Intermediate Hamiltonians for a sum of inverse powers in two dimensions

In the continuum in two dimensions, H = −∇² + V(r) (ħ = 1, mass ½), with V(r) = −6/r + 6/r³. Bound the lowest level E with m = 0 and with |m| = 1, by splitting off a solvable Coulomb Hamiltonian H₀ and projecting the rest on N functions. Errors, in brackets, are relative to the binding energy.

Bounds are rounded outwards (lower ones down, upper ones up), and the Sturmians' κ and Z in the safe direction. Errors come from the printed numbers.

Write H = H₀ + W with W > 0. By Cauchy–Schwarz, W ≥ Σ|i⟩(B⁻¹)ᵢⱼ⟨j| for any N functions, where Bᵢⱼ = ⟨i|1/W|j⟩. Bazley takes H₀'s lowest eigenstates, so the levels are bounded below by those of an N×N matrix, but capped at the first level of H₀ that is left out. Ritz's upper bound uses ⟨i|W|j⟩ in place of B⁻¹. Integrals and eigenvalues are enclosed in interval arithmetic, and errors are measured from the middle of a validated node count's interval. The tables give that matrix's lowest eigenvalue (the lower end of its enclosure), the cap, and the resulting bounds.

For m = 0, −1.4990024 < E < −1.4990023, and the next level is between −0.7710 and −0.7709. The base potential −6/r leaves W = 6/r³. H₀'s levels begin −36, −4 and −1.44, and its first two reduced radial functions are √r e^(−6r) and (1 − 4r)√r e^(−2r). In the first, ⟨1/W⟩ = 1/432 ≈ 0.002314815, whose inverse 432.000 replaces a ⟨W⟩ that diverges. For N = 2, with normalized functions, B ≈ [[0.002314815, −0.005074368], [−0.005074368, 0.4375000]] and B⁻¹ ≈ [[443.270, 5.14130], [5.14130, 2.34535]].
N | matrix's lowest | cap | lower | Ritz | lower, next level
1 | 396.0 | −4 | −4.00 (167%) | infinite | −4.00 (419%)
2 | −1.719 | −1.44 | −1.72 (15%) | not tried | −1.440 (87%)
3 | −1.5685 | −36/49 | −1.569 (4.7%) | not tried | −1.113 (44%)
4 | −1.5528 | −4/9 | −1.553 (3.6%) | not tried | −0.989 (28%)
6 | −1.5449 | −36/169 | −1.545 (3.1%) | not tried | −0.917 (19%)
The cap sets the lower bound on E at N = 1.

The deeper base −15/r, tuned for N = 6, has the levels −225, −25 and −9. In its lowest state, ⟨1/W⟩ ≈ 0.0001413462, whose inverse 7074.83 replaces a ⟨W⟩ that diverges. For N = 2, with normalized functions, B ≈ [[0.0001413462, −0.0002767329], [−0.0002767329, 0.01601308]] and B⁻¹ ≈ [[7322.59, 126.547], [126.547, 64.6359]].
N | matrix's lowest | cap | lower | Ritz | lower, next level
1 | 6849.8 | −25 | −25.0 (1570%) | infinite | −25.0 (3140%)
2 | 37.37 | −9 | −9.00 (500%) | not tried | −9.00 (1070%)
3 | 0.135 | −225/49 | −4.60 (207%) | not tried | −4.60 (497%)
4 | −1.4504 | −25/9 | −2.78 (85%) | not tried | −2.78 (261%)
6 | −1.499644 | −225/169 | −1.49965 (0.043%) | not tried | −1.332 (73%)
The cap sets the lower bound on E at N = 1, 2, 3 and 4.

Bound Coulomb states are not complete, but the Sturmians Sₙ, which are √r e^(−κr) times Laguerre polynomials orthonormal in the weight 1/r, are. With a base −Z/r, they make H₀ + κ² diagonal, with entries 2κ(n + 0.5) − Z for n = 0, 1, …. Projecting W on Sₙ/r then proves E ≥ −κ² if that diagonal plus B⁻¹ is positive, and no omitted entry is negative. Any Z ≥ 6 keeps W positive, and Z is taken about as large as the omitted entries allow. The Ritz column uses its own κ, at which −κ² is its result. For N = 1, κ = 2 and Z = 6 give the entries −4 and 0, and B⁻¹ ≈ 48.0000 lifts the first to 44. For N = 2, κ = 1.2313 and Z = 6.14 give the entries −4.9087, −2.4461 and 0.0165. Then B ≈ [[0.052672621, −0.10117407], [−0.10117407, 0.34093165]], and the sum [[39.2444, 13.1028], [13.1028, 4.37539]] has determinant 0.026.
N | κ | Z | lower | Sturmian Ritz | time
1 | 2 | 6 | −4.00 (167%) | infinite | 7 ms
2 | 1.2313 | 6.14 | −1.517 (1.2%) | not tried | 0.1 s
3 | 1.2256 | 8.5 | −1.5021 (0.21%) | not tried | 0.2 s
4 | 1.2246 | 11 | −1.49965 (0.043%) | not tried | 0.3 s
6 | 1.224352 | 15.9 | −1.499038 (0.0024%) | not tried | 0.5 s
From below, six Sturmians beat the best result with six bound states.

For |m| = 1, −1.32969598 < E < −1.32969597, and the next level is between −0.70376 and −0.70375. With the base −6/r, H₀'s levels begin −4, −1.44 and −36/49, and its first two reduced radial functions are r^(3/2) e^(−2r) and (1 − 4r/5)r^(3/2) e^(−6r/5). In the first, ⟨1/W⟩ = 5/16 = 0.3125, whose inverse 3.20000 replaces ⟨W⟩ = 64. For N = 2, with normalized functions, B ≈ [[0.312500, −0.539784], [−0.539784, 6.65509]] and B⁻¹ ≈ [[3.72136, 0.301834], [0.301834, 0.174742]].
N | matrix's lowest | cap | lower | Ritz | lower, next level
1 | −0.800 | −1.44 | −1.44 (8.3%) | 60.0 (4610%) | −1.440 (105%)
2 | −1.3503 | −36/49 | −1.351 (1.6%) | −1.313 (1.3%) | −0.735 (4.4%)
3 | −1.3437 | −4/9 | −1.344 (1.1%) | −1.317 (0.95%) | −0.717 (1.9%)
4 | −1.3417 | −36/121 | −1.342 (0.93%) | −1.318 (0.88%) | −0.7137 (1.4%)
6 | −1.3403 | −0.16 | −1.341 (0.85%) | −1.319 (0.80%) | −0.7119 (1.2%)
The cap sets the lower bound on E at N = 1.

The deeper base −17/r, tuned for N = 6, has the levels −289/9, −11.56 and −289/49. In its lowest state, ⟨1/W⟩ ≈ 0.00834439, whose inverse 119.841 replaces ⟨W⟩ = 40426/27 ≈ 1497.26. For N = 2, with normalized functions, B ≈ [[0.00834439, −0.00862301], [−0.00862301, 0.0670875]] and B⁻¹ ≈ [[138.197, 17.7630], [17.7630, 17.1891]].
N | matrix's lowest | cap | lower | Ritz | lower, next level
1 | 87.73 | −11.56 | −11.6 (772%) | 1466 (110000%) | −11.6 (1550%)
2 | 2.581 | −289/49 | −5.90 (344%) | 10.3 (875%) | −5.90 (738%)
3 | −1.081 | −289/81 | −3.57 (168%) | −0.87 (35%) | −3.57 (407%)
4 | −1.32539 | −289/121 | −2.39 (80%) | −1.3208 (0.67%) | −2.39 (240%)
6 | −1.3297545 | −289/225 | −1.329755 (0.0044%) | −1.32956 (0.010%) | −1.285 (83%)
The cap sets the lower bound on E at N = 1, 2, 3 and 4.

With Sturmians, the entries are 2κ(n + 1.5) − Z. For N = 1, κ = 1.2 and Z = 6 give the entries −2.4 and 0, and B⁻¹ ≈ 2.88000 lifts the first to 0.48. For N = 2, κ = 1.1549 and Z = 8 give the entries −4.5353, −2.2255 and 0.0843. Then B ≈ [[0.1670503, −0.1028525], [−0.1028525, 0.2513146]], and the sum [[3.46745, 3.27519], [3.27519, 3.09397]] has determinant 0.0013.
N | κ | Z | lower | Sturmian Ritz | time
1 | 1.2 | 6 | −1.44 (8.3%) | −0.34 (74%) | 20 ms
2 | 1.1549 | 8 | −1.3338 (0.31%) | −1.21 (9.0%) | 0.1 s
3 | 1.15339 | 10.3 | −1.33031 (0.046%) | −1.314 (1.2%) | 0.2 s
4 | 1.153169 | 12.6 | −1.32980 (0.0078%) | −1.3271 (0.20%) | 0.3 s
6 | 1.1531285 | 17 | −1.3297054 (0.00071%) | −1.32954 (0.012%) | 0.6 s
From below, six Sturmians beat the best result with six bound states.